Moment hierarchy for the spin-1 Heisenberg model on a partly triangle-decorated hyperhoneycomb lattice, J = (1, 0.5, 1)

Spins 1 sit on the infinite hyperhoneycomb lattice with an extra site joined to both ends of each bond of one kind. Its 3D cell has six sites (A1 to A4, B1, B2), and A2(0,1,0) is A2 shifted by (0,1,0) cells. Each cell's ten bonds form three symmetry classes:
class 1, J₁ = 1: A1–A4, A2–A3 (original bonds, making dimers)
class 2, J₂ = 0.5: A1–B1, A2–B2, A3–B2, A4–B1 (making three-site paths)
class 3, J₃ = 1: A1–A2, A1–A2(0,1,0), A3–A4(0,0,−1), A3–A4(1,0,−1) (original bonds, making chains)
H = Σ J Sᵢ·Sⱼ counts each bond once, with ħ = 1. Bound the ground-state energy per site, e.

Bounds and proved ranges are rounded outwards (lower ends down, upper ends up). Gaps and percentages come from the printed numbers.

Let c₁, c₂, c₃ be the means of ⟨S·S⟩ over each class. Then e = (1/3)c₁ + (1/3)c₂ + (2/3)c₃. Adding angular momenta shows c₁ + c₂ + 2c₃ ≥ −5 on a four-arm star (A1, A2, A4, B1, A2(0,1,0)). Multiplying by 1/3 gives e ≥ −1.6667.

Any state bounds e from above. These repeat a unit along the given cell vectors, perhaps with commuting or disjoint gates on top, so that interval arithmetic can evaluate them on the infinite lattice.
optimized unit | repeated by | e ≤
six unentangled spins | (1,0,0) (0,1,0) (0,0,1) | −1.0416
six spins with 10 commuting gates exp(−iθSᶻSᶻ), one a bond, in local axes | (1,0,0) (0,1,0) (0,0,1) | −1.2290
two 9-site clusters | (1,2,0) (1,−1,0) (0,1,−1) | −1.1673
one 10-site and one 8-site cluster joined by six 3-site gates | (1,1,−3) (1,0,0) (0,1,0) | −1.2460

The matrix ⟨P†Q⟩ over any list of operators is positive semidefinite in every state. A ground state averaged over symmetries keeps its energy, so entries can be equated under translations and 16 point operations, and many vanish or coincide by spin symmetries and time reversal. Optimizing over the remaining entries, or moments, is a semidefinite program, whose dual certificate is verified in interval arithmetic. Lists are centred on A1 and B1, with 1 included, and reach is the sum of an operator's sites' distances from the centre, in bonds. For example, with A1, A4, B1 as sites 0 to 2, the matrix's real part, summed over components, includes
P \ Q | S₀ | S₁ | S₂ | iS₀×S₁ | iS₀×S₂
S₀ | 2 | c₁ | c₂ | −c₁ | −c₂
S₁ | c₁ | 2 | c₂ | c₁ | 0
S₂ | c₂ | c₂ | 2 | 0 | c₂
iS₀×S₁ | −c₁ | c₁ | 0 | 4 − c₁ − ⟨(S₀·S₁)²⟩ | 2c₂ − Re⟨(S₀·S₁)(S₀·S₂)⟩
iS₀×S₂ | −c₂ | 0 | c₂ | 2c₂ − Re⟨(S₀·S₁)(S₀·S₂)⟩ | 4 − c₂ − ⟨(S₀·S₂)²⟩

rung | operators added (how many at each centre) | moments | e ≥ | relative gap to −1.2460 | uncertified c₁, c₂, c₃ | seconds
1 | Sᵢ to reach 1 (5+3) | 6 | −2.0834 | 67% | −1.75, −0.50, −2.00 | <0.1
2 | Sᵢ to reach 4 (61+39) | 127 | −2.0834 | 67% | −1.75, −0.50, −2.00 | <0.1
3 | Sᵢ·Sⱼ on bonds to reach 6 (35+23) | 224 | −2.0834 | 67% | −1.75, −0.50, −2.00 | <0.1
4 | Sᵢ×Sⱼ on bonds to reach 6 (35+23) | 402 | −1.3529 | 8.6% | −1.00, −0.52, −1.27 | 0.1
5 | rank-2 SᵢSⱼ on bonds to reach 6 (35+23) | 402 | −1.3529 | 8.6% | −1.00, −0.52, −1.27 | 0.1
6 | products of spins two steps apart to reach 3 (45+24) | 736 | −1.3353 | 7.2% | −1.01, −0.49, −1.25 | 0.3
7 | three-spin products to reach 4 (64+36) | 1331 | −1.3234 | 6.2% | −1.00, −0.47, −1.25 | 1
8 | Sᵢ to reach 6 (193+139); Sᵢ·Sⱼ on bonds to reach 8 (75+47); Sᵢ×Sⱼ on bonds to reach 10 (155+111); rank-2 SᵢSⱼ on bonds to reach 8 (75+47); three-spin products to reach 5 (92+44) | 4429 | −1.3142 | 5.5% | −0.99, −0.47, −1.24 | 31
Rank 2 is the symmetric traceless part of the tensor product, and pairs two steps apart get all three products. Three-spin products live on connected triples, as Sᵢ(Sⱼ·Sₖ) and Sᵢ·(Sⱼ×Sₖ). The levels of a two-arm star require 2c₃ ≥ −3, but rungs 1, 2 and 3 have −4.00, −4.00 and −4.00. Rung 4 has −2.54.

Starting from rung 7's −1.3234, each group of operators is either dropped or extended by one shell, and the extensions' gains were used to choose rung 8:
operators | e ≥ if dropped | next reach (how many) | moments | e ≥ if extended
Sᵢ | −1.3597 | 5 (115+83) | 1760 | −1.3199
Sᵢ·Sⱼ on bonds | −1.3300 | 7 (67+43) | 1513 | −1.3234
Sᵢ×Sⱼ on bonds | −1.3646 | 7 (67+43) | 1692 | −1.3179
rank-2 SᵢSⱼ on bonds | −1.3234 | 7 (67+43) | 1874 | −1.3234
products of spins two steps apart | −1.3309 | 4 (108+66) | 1828 | −1.3219
three-spin products | −1.3353 | 5 (92+44) | 1864 | −1.3215
Dropping Sᵢ×Sⱼ on bonds costs most, 0.0412 or 53% of that rung's gap. Of the extensions that were run, that of Sᵢ×Sⱼ on bonds gains most, 0.0055 or 7.1% of that rung's gap.

Rung 8 raises the −1.6667 worked out above to −1.3142, with a separate certificate that isn't printed. So −1.3142 ≤ e ≤ −1.2460, which is 0.2044 to 0.2726 below the unentangled state's −1.0416. Diagonalizing 12 sites with periods (1,1,0) (1,0,−1) (1,−1,0) gives an uncertified −1.3445, which the lower bound rules out for the infinite lattice. Minimizing and maximizing a mean under rung 7 and e ≤ −1.2460 bounds it too.
symmetry-averaged mean | rung 8, uncertified | best trial state | proved range
c₁ | −0.991 | −1.029 | −1.512 to −0.227
c₂ | −0.469 | −0.359 | −0.928 to 0.001
c₃ | −1.241 | −1.175 | −1.397 to −0.955
S·S on A1–B2 (2 steps) | 0.375 | not run | −0.318 to 0.771
S·S on A1–A3 (2 steps) | 0.653 | not run | 0.049 to 0.960
S·S on A1–B1(0,1,0) (3 steps) | −0.383 | not run | −1.110 to 0.593
S·S on A1–A4(1,0,0) (3 steps) | −0.588 | not run | not run
S·S on A1–A1(1,0,0) (4 steps) | 0.526 | not run | not run

At other values of J₃, rung 7 and a state with commuting gates, its repeating unit and angles chosen afresh for each row, give these bounds, beside the rung's uncertified means:
J₃ | e ≥ | e ≤ | relative gap | c₁ | c₂ | c₃ | S·S on A1–B2
0.25 | −0.7764 | −0.6972 | 11% | −1.48 | −0.48 | −0.75 | 0.26
0.5 | −0.9317 | −0.8555 | 8.9% | −1.27 | −0.47 | −1.06 | 0.33
0.75 | −1.1199 | −1.0364 | 8.1% | −1.12 | −0.47 | −1.18 | 0.36
1.25 | −1.5357 | −1.4281 | 7.5% | −0.91 | −0.46 | −1.29 | 0.39
1.5 | −1.7535 | −1.6310 | 7.5% | −0.84 | −0.46 | −1.32 | 0.39
2 | −2.1993 | −2.0436 | 7.6% | −0.73 | −0.46 | −1.35 | 0.40